Raising a 2-RDM bound without knowing the answer: two C–C π bonds and one C–C σ bond of 1,4-pentadiene with its C3–C4 bond stretched to 2.65 Å

1,4-pentadiene (C₅H₈, SMILES C=CCC=C, with its heavy atoms numbered from the left), with its C3–C4 bond stretched from 1.50 to 2.65 Å. Bond lengths in Å: C1–C2, C4–C5 1.32. We keep 6 electrons in 6 localized RHF/6-31G orbitals, and freeze the other 32. Filled in the mean field: 1 = σ(C3–C4), 2 = π(C1–C2), 3 = π(C4–C5). Empty: 4 = σ*(C3–C4), 5 = π*(C4–C5), 6 = π*(C1–C2).

H = Σ h_pq E_pq + ½ Σ (pq|rs)(E_pq E_rs − δ_qr E_ps), where E_pq = a_p†a_q + b_p†b_q, and a and b annihilate up and down electrons. Our bounds are for this finite model, defined by these rounded integrals, with h_pq = h_qp, (pq|rs) = (qp|rs) = (rs|pq) and all others zero. Repulsion integrals under 4 were replaced by their mean field. All energies are in millihartree.
h11 = −1745, h22 = −1458, h33 = −1646, h44 = −1549, h55 = −1393, h66 = −1155, h12 = 28, h14 = 131, h16 = 37, h23 = −2, h24 = 52, h26 = 93, h35 = −161, h45 = −1, h46 = −65, h56 = 4
(11|11) = 433, (11|22) = 195, (11|33) = 295, (11|44) = 433, (11|55) = 315, (11|66) = 201, (22|22) = 442, (22|33) = 123, (22|44) = 209, (22|55) = 125, (22|66) = 457, (33|33) = 451, (33|44) = 294, (33|55) = 465, (33|66) = 125, (44|44) = 469, (44|55) = 317, (44|66) = 216, (55|55) = 502, (55|66) = 127, (66|66) = 496
(12|12) = 7, (13|13) = 11, (14|14) = 158, (15|15) = 15, (16|16) = 10, (24|24) = 12, (26|26) = 135, (34|34) = 9, (35|35) = 141, (45|45) = 14, (46|46) = 9
(11|12) = −5, (11|14) = −22, (11|16) = −33, (11|24) = −34, (11|26) = −32, (11|35) = 74, (22|14) = 42, (22|16) = 32, (22|24) = 37, (22|35) = 14, (22|46) = −12, (33|12) = 11, (33|14) = −101, (33|16) = −24, (33|24) = −22, (33|26) = −15, (33|35) = −4, (33|46) = 16, (44|12) = −10, (44|14) = 7, (44|16) = −32, (44|24) = −37, (44|26) = −36, (44|35) = 74, (44|46) = −7, (55|12) = 13, (55|14) = −117, (55|16) = −27, (55|24) = −25, (55|26) = −16, (55|35) = 6, (55|46) = 18, (66|12) = −4, (66|14) = 44, (66|16) = 35, (66|24) = 40, (66|26) = −7, (66|35) = 15, (66|46) = −14
(12|14) = −24, (12|26) = 19, (12|35) = 4, (12|46) = 7, (13|15) = 12, (13|34) = −9, (13|45) = −11, (14|16) = 9, (14|26) = −7, (14|35) = −44, (14|46) = −28, (15|34) = −10, (15|45) = −14, (16|24) = 9, (16|26) = 5, (16|35) = −9, (24|35) = −8, (26|35) = −5, (26|46) = 24, (34|45) = 10, (35|46) = 6

We want a good lower bound on the energy E of the lowest singlet, and will compare with a trial state only at the end. The variational 2-RDM (two-electron reduced density matrix) lower bound, or bootstrap, is a semidefinite program. Its unknowns are the one- and two-body moments (expectation values), and it minimizes ⟨H⟩ under conditions that the true state meets. The moments that it finds, the minimizer, need not be those of any state. They can be taken real, and averaged over spin rotations. We start with the sum rules ⟨N⟩ = 6, ⟨E_pq N⟩ = 6⟨E_pq⟩ and ⟨S²⟩ = 0, and with ⟨O†O⟩ ≥ 0 for every O that removes two electrons (the P condition), adds two (Q) or moves one (G). At each step we try further conditions, going on to larger ones, up to a limit, if none gains much. We shortlist them by their results, and from that list keep the cheapest that gains at least three quarters as much as the best.

For orbital 1, say, n1 = E11, m1 = 2 − n1, S1 is its spin, and z1, s1 and d1 project on zero, single and double occupation. Numbers are computed in floating point unless they are called proved. Proved bounds are rounded outwards. Unproved energies and gains can be off by 1 in their last digit, as we round them so that they add up. Working uses the printed numbers, an expectation value given without working uses the unrounded moments, and a 0 may be a small number rounded.

Step 1. P, Q and G give −6074.315. We show a few of the moments, rounded, in units of 10⁻⁴.
moment | meaning | minimizer
m1 | holes in σ(C3–C4) | 1983
n4 | electrons in σ*(C3–C4) | 1973
m3 | holes in π(C4–C5) | 986
m1n4 | holes in σ(C3–C4) times electrons in σ*(C3–C4) | 3846
m3n5 | holes in π(C4–C5) times electrons in π*(C4–C5) | 1938
m2n6 | holes in π(C1–C2) times electrons in π*(C1–C2) | 1600
S4·S5 | spin correlation of σ*(C3–C4) and π*(C4–C5) | −28
S4·S6 | spin correlation of σ*(C3–C4) and π*(C1–C2) | −26
S2·S4 | spin correlation of π(C1–C2) and σ*(C3–C4) | −25
E41² | a pair from σ(C3–C4) to σ*(C3–C4) | −5699
E53² | a pair from π(C4–C5) to π*(C4–C5) | −4145
E62² | a pair from π(C1–C2) to π*(C1–C2) | −3792

Erdahl's T1 condition is ⟨O†O + OO†⟩ ≥ 0 for any sum O of products of three annihilators. The three-body terms cancel. T2 is like T1, but for products of a creator followed by two annihilators. The negative eigenvalues of the whole T1 matrix, over spin orbitals, add up to −2690 in those units, with most weight on products of the orbitals 135 (10%), 345 (9%), 145 (9%) and 246 (7%). Those of T2 add up to −13512, led by 4†35 (4%), 1†14 (4%), 3†14 (4%) and 4†14 (4%).

To find the numbered tests, we scan thousands of simple inequalities at the minimizer, and pick a few that it breaks, favouring short ones with a large estimated gain.

(1) An odd number of electrons in σ*(C3–C4) leaves a net spin. With Y = n4 − 1 and T = S4 + 2 S5, Y + 2Tz is odd, so its square is at least 1, and averaging over rotations gives 3Y² + 4T² ≥ 3.
⟨Y²⟩ = ⟨1 − n4 + 2 d4⟩ = 10000 − 1973 + 2(937) = 9901
⟨T²⟩ = ⟨¾ s4 + 3 s5 + 4 S4·S5⟩ = ¾(100) + 3(27) + 4(−28) = 44
⟨3Y² + 4T² − 3⟩ = 3(9901) + 4(44) − 30000 = −121, which is impossible.

(2) This tests the amplitude for moving two electrons from π(C4–C5) and σ*(C3–C4) to σ(C3–C4) and π*(C4–C5) with the T2 operators u = E45a3 and v = E13a3, writing (u,v) for ⟨u†v + vu†⟩.
(u,u) = ⟨n5 + ½ m3n4 − ½ m3n5 − ½ n4n5 − 2 S4·S5⟩ = 979 + ½(501) − ½(1938) − ½(507) − 2(−28) = 63
(v,v) = ⟨½ m1 + z3 − ½ m1m3⟩ = ½(1983) + 480 − ½(533) = 1205
(u,v) = ⟨½ E13E54⟩ = ½(1130) = 565
For O = 2u − v, (O,O) = 4(63) + 1205 − 4(565) = −803, which is impossible.

T2′ extends T2 by letting each of its two squares add its own single annihilators, on any of the same orbitals, to O. Braces limit O to some orbitals. Three sets in braces give the orbitals for each of O's three factors. Doublet or quartet limits O to that spin. We can ask that a few orbitals have a positive reduced density matrix, with only the electron numbers and spins that the other orbitals can complete. Its higher moments are new unknowns, shared with any other condition on those orbitals.
A condition's cost is its number of Lagrange multipliers: one for an equation or inequality, and r(r + 1)/2 for each spin block with r rows, which makes 2034 for P, Q and G. Its least eigenvalue is that of its matrix at the current minimizer, in the moments' units, with a row for each distinct product of operators. Its gain is the rise in the bound when we add it and solve again. A density matrix has a row for each allowed state. Higher moments are chosen to make the least eigenvalue as large as possible, even where kept conditions share them.
To search for good orbitals for a type of condition, we estimate the gains of many choices, solve with up to three of the most promising, and list the best. Other candidates may just take the orbitals of a numbered test. In all we solve with 17 conditions, and list 8.
condition | cost | least eigenvalue | gain
(1) alone | 1 | – | 0.015
T2 on {1,4}†{3}{3,5} | 24 | −96 | 1.110
(1) for every choice of orbitals | 30 | – | 0.016
quartet T2 on {3,4,5} | 45 | −38 | 0.118
T2′ on {3}†{3}{2,4} | 58 | −40 | 0.031
T1 on {1,3}{3,5}{4,5} | 88 | −102 | 1.604
density matrix of {1,2,4} | 105 | −3.8 | 0.405
T1 on {1,3,4,5} | 220 | −107 | 1.879
We keep T1 on {1,3}{3,5}{4,5}, and the bound rises to −6072.711.

Step 2. From here on we mostly pick moments that have changed a lot, or that a test below depends on.
moment | meaning | last minimizer | minimizer
m1m2 | holes in σ(C3–C4) times holes in π(C1–C2) | 527 | 542
m2m3 | holes in π(C1–C2) times holes in π(C4–C5) | 174 | 464
m2n5 | holes in π(C1–C2) times electrons in π*(C4–C5) | 192 | 489
S1·S6 | spin correlation of σ(C3–C4) and π*(C1–C2) | −18 | −7
E43² | a pair from π(C4–C5) to σ*(C3–C4) | 522 | −494

The negative eigenvalues of T1 add up to −2468, led by 246 (10%), 145 (9%), 135 (8%) and 146 (8%). Those of T2 add up to −11186, led by 1†26 (4%), 4†14 (3%), 2†14 (3%) and 1†14 (3%).

(3) This tests the amplitude for moving two electrons from π(C1–C2) and σ*(C3–C4) to σ(C3–C4) and π*(C1–C2) with the T2 operators u = E16a2, v = E46a6 and w = E35a2.
(u,u) = ⟨m2 − ½ m1m2 + ½ m1n6 − ½ m2n6 − 2 S1·S6⟩ = 824 − ½(542) + ½(600) − ½(1597) − 2(−7) = 68.5
(v,v) = ⟨½ n4 + d6 − ½ n4n6⟩ = ½(1969) + 402 − ½(532) = 1120.5
(w,w) = ⟨m2 − ½ m2m3 − ½ m2n5 + ½ m3n5 − 2 S3·S5⟩ = 824 − ½(464) − ½(489) + ½(1791) − 2(−14) = 1271
(u,v) = ⟨−½ E12E64 − ½ E62E14⟩ = −½(−550) − ½(−228) = 389
(u,w) = ⟨E61E35⟩ = −169
(v,w) = 0
For O = 7u − 2v + w, (O,O) = 49(68.5) + 4(1120.5) + 1271 − 28(389) + 14(−169) − 4(0) = −4148.5, which is impossible.

We solve with 15 conditions, and list 7.
condition | cost | least eigenvalue | gain
(3) with any coefficients | 6 | −78 | 0.087
quartet T2 on {1,2,6} | 45 | −53 | 0.167
density matrix of {1,2,4} | 105 | −4.6 | 0.475
T1 on {1,2,4,6} | 220 | −92 | 1.473
T1 on {1,3,4,5} | 220 | −31 | 0.275
quartet T2 on {1,2,4,6} | 300 | −100 | 1.226
T2′ on {1,2}†{1,2}{1,2,4,6} | 583 | −122 | 0.765
The last addition has cut the gain of T1 on {1,3,4,5} from 1.879 to 0.275. We keep T1 on {1,2,4,6}, and the bound rises to −6071.238.

Step 3.
moment | meaning | last minimizer | minimizer
m2n4 | holes in π(C1–C2) times electrons in σ*(C3–C4) | 539 | 276
n4n6 | electrons in σ*(C3–C4) times electrons in π*(C1–C2) | 532 | 277
E31² | a pair from σ(C3–C4) to π(C4–C5) | 229 | 244
E21E41 | electrons from σ(C3–C4) to π(C1–C2) and from σ(C3–C4) to σ*(C3–C4) | 28 | 116
E31E54 | electrons from σ(C3–C4) to π(C4–C5) and from σ*(C3–C4) to π*(C4–C5) | 37 | 26

The negative eigenvalues of T1 add up to −1749, led by 135 (11%), 145 (10%), 246 (9%) and 236 (8%). Those of T2 add up to −7253, led by 4†35 (4%), 5†35 (4%), 1†35 (4%) and 3†14 (3%).

(4) This tests the amplitude for moving two electrons from π(C4–C5) and σ*(C3–C4) to σ(C3–C4) and π*(C4–C5) with the T2′ operators u = E45a3, v = n5a1, w = m3a1 and x = E13a3.
(u,u) = ⟨n5 + ½ m3n4 − ½ m3n5 − ½ n4n5 − 2 S4·S5⟩ = 181
(v,v) = ⟨n5 + 2 d5⟩ = 1795
(w,w) = ⟨m3 + 2 z3⟩ = 1794
(x,x) = ⟨½ m1 + z3 − ½ m1m3⟩ = 1276
(u,v) = ⟨−½ E31E54⟩ = −13
(u,w) = ⟨½ E31E54⟩ = 13
(u,x) = ⟨½ E13E54⟩ = 481
(v,w) = ⟨m3n5⟩ = 1793
(v,x) = 0
(w,x) = ⟨E31²⟩ = 244
For O = 2u − 2v + 2w − x, (O,O) = 4(181) + 4(1795) + 4(1794) + 1276 − 8(−13) + 8(13) − 4(481) − 8(1793) + 4(0) − 4(244) = −680, which is impossible.

The Brillouin conditions are ⟨[H, E_pq]⟩ = 0, which holds in any eigenstate.
We solve with 23 conditions, and list 12.
condition | cost | least eigenvalue | gain
(4) with any coefficients | 10 | −54 | 0.097
Brillouin conditions | 15 | – | 0.002
quartet T2 on {1,2,4,6} | 300 | −2.6 | 0.025
quartet T2 on {1,3,4,5} | 300 | −38 | 0.238
T2′ on {1,3,4,5}†{1}{4,5} | 336 | −18 | 0.144
T2′ on {1,3,4,5}†{1,3}{3,5} | 744 | −18 | 0.156
density matrix of {1,3,4,5} | 860 | −1.9 | 0.773
T1 on {1,3,4,5,6} | 875 | −56 | 0.602
T1 on {1,2,3}{1,4,5}{4,5,6} | 900 | −66 | 0.597
quartet T2 on {1,3,4,5,6} | 1275 | −63 | 0.451
all of T1 | 2695 | −81 | 0.936
quartet T2 on {1,3,4,5,6}†{1,3,4,5,6}{2,3,4,5,6} | 2850 | −73 | 0.762
We keep the density matrix of {1,3,4,5}, and the bound rises to −6070.465.

Step 4.
moment | meaning | last minimizer | minimizer
m2m3 | holes in π(C1–C2) times holes in π(C4–C5) | 521 | 669
m2n5 | holes in π(C1–C2) times electrons in π*(C4–C5) | 555 | 707
n5n6 | electrons in π*(C4–C5) times electrons in π*(C1–C2) | 560 | 709
E64n5 | an electron from σ*(C3–C4) to π*(C1–C2), times electrons in π*(C4–C5) | −17 | −244
E53E14 | electrons from π(C4–C5) to π*(C4–C5) and from σ*(C3–C4) to σ(C3–C4) | −597 | −508

The negative eigenvalues of T1 add up to −1890, led by 256 (16%), 134 (15%), 145 (10%) and 236 (10%). Those of T2 add up to −8699, led by 5†35 (4%), 5†14 (4%), 4†45 (3%) and 3†26 (3%).

(5) This tests the amplitude for moving an electron from σ*(C3–C4) to π*(C1–C2) with the T2 operators u = E52a6, v = E52a4 and w = E54a6.
(u,u) = ⟨n6 + ½ m2n5 − ½ m2n6 − ½ n5n6 − 2 S2·S5⟩ = 36
(v,v) = ⟨n4 − ½ m2n4 + ½ m2n5 − ½ n4n5 − 2 S2·S5⟩ = 2010
(w,w) = ⟨n5 − ½ n4n5 + ½ n4n6 − ½ n5n6 − 2 S4·S5⟩ = 728
(u,v) = ⟨E64 − ½ E64m2 − ½ E64n5⟩ = 365
(u,w) = ⟨½ E42n6 + E52E45⟩ = −72
(v,w) = ⟨½ E42E64 − ½ E52E65⟩ = −19
For O = 12u − 2v + w, (O,O) = 144(36) + 4(2010) + 728 − 48(365) + 24(−72) − 4(−19) = −5220, which is impossible.

We solve with 14 conditions, and list 9.
condition | cost | least eigenvalue | gain
quartet T2 on {2,4,5,6} | 300 | −88 | 0.041
density matrix of {1,4,5,6} | 860 | −2.9 | 0.296
density matrix of {2,4,5,6} | 860 | −4.6 | 0.160
T1 on {3,5,6}{1,2,4,6}{1,2,4,6} | 1110 | −126 | 0.237
T2 on {2,4,5,6} | 2380 | −118 | 0.066
all of T1 | 2695 | −134 | 0.348
quartet T2 on {1,2,4,5,6}†{1,3,4,5,6}{2,3,4,5,6} | 2850 | −109 | 0.257
T2′ on {2,4,5,6} | 2928 | −148 | 0.071
T2′ on {1,3,4,5,6}†{1,4,5,6}{1,2,3,5,6} | 16513 | −260 | 0.656
We keep T2′ on {1,3,4,5,6}†{1,4,5,6}{1,2,3,5,6}, and the bound rises to −6069.809.

We stop here, as the conditions have grown too costly.

How much is still missing? The bound has risen by 4.506, while the sum of T2's negative eigenvalues, in units of 10⁻⁴, has gone from −13512 to −63. But that sum can't see what T2 itself misses, so a small one doesn't mean a small gap. To know, we need an upper bound.
A configuration lists the number of electrons in each orbital. The upper bound comes from a trial state, here the lowest singlet eigenvector, at −6069.409. Its main configurations, with their weights rounded down, are 222000 82.4%, 022200 8.0%, 220020 3.5%, 202002 3.1%, 121110 0.74%, 020220 0.40%. So the gap was 4.906 and is now 0.400, with 92% of it closed.

These four additions cost 17681. Leaving out each addition in turn would lose 0.000, 0.114, 0.037 and 0.656. So T1 on {1,3}{3,5}{4,5} could now be dropped. For comparison, P, Q and G would leave 0.893 with all of T1 at a cost of 2695, or 0.202 with all of T2′ at a cost of 30201.

For the conditions that we kept, the Lagrange multipliers write H as a constant plus terms with nonnegative expectation values (a sum-of-squares certificate, too long to print). Rounding them and the trial state, checking in exact arithmetic and rounding the result outwards proves −6069.810 ≤ E ≤ −6069.409.
Evaluating the certificate in the trial state shows where the remaining gap is, rounded so as to add up: 0.010 in P, 0.017 in Q, 0.165 in G, 0.027 in T1 on {1,2,4,6}, 0.035 in the density matrix of {1,3,4,5} and 0.146 in T2′ on {1,3,4,5,6}†{1,4,5,6}{1,2,3,5,6}. The other condition has under 0.001.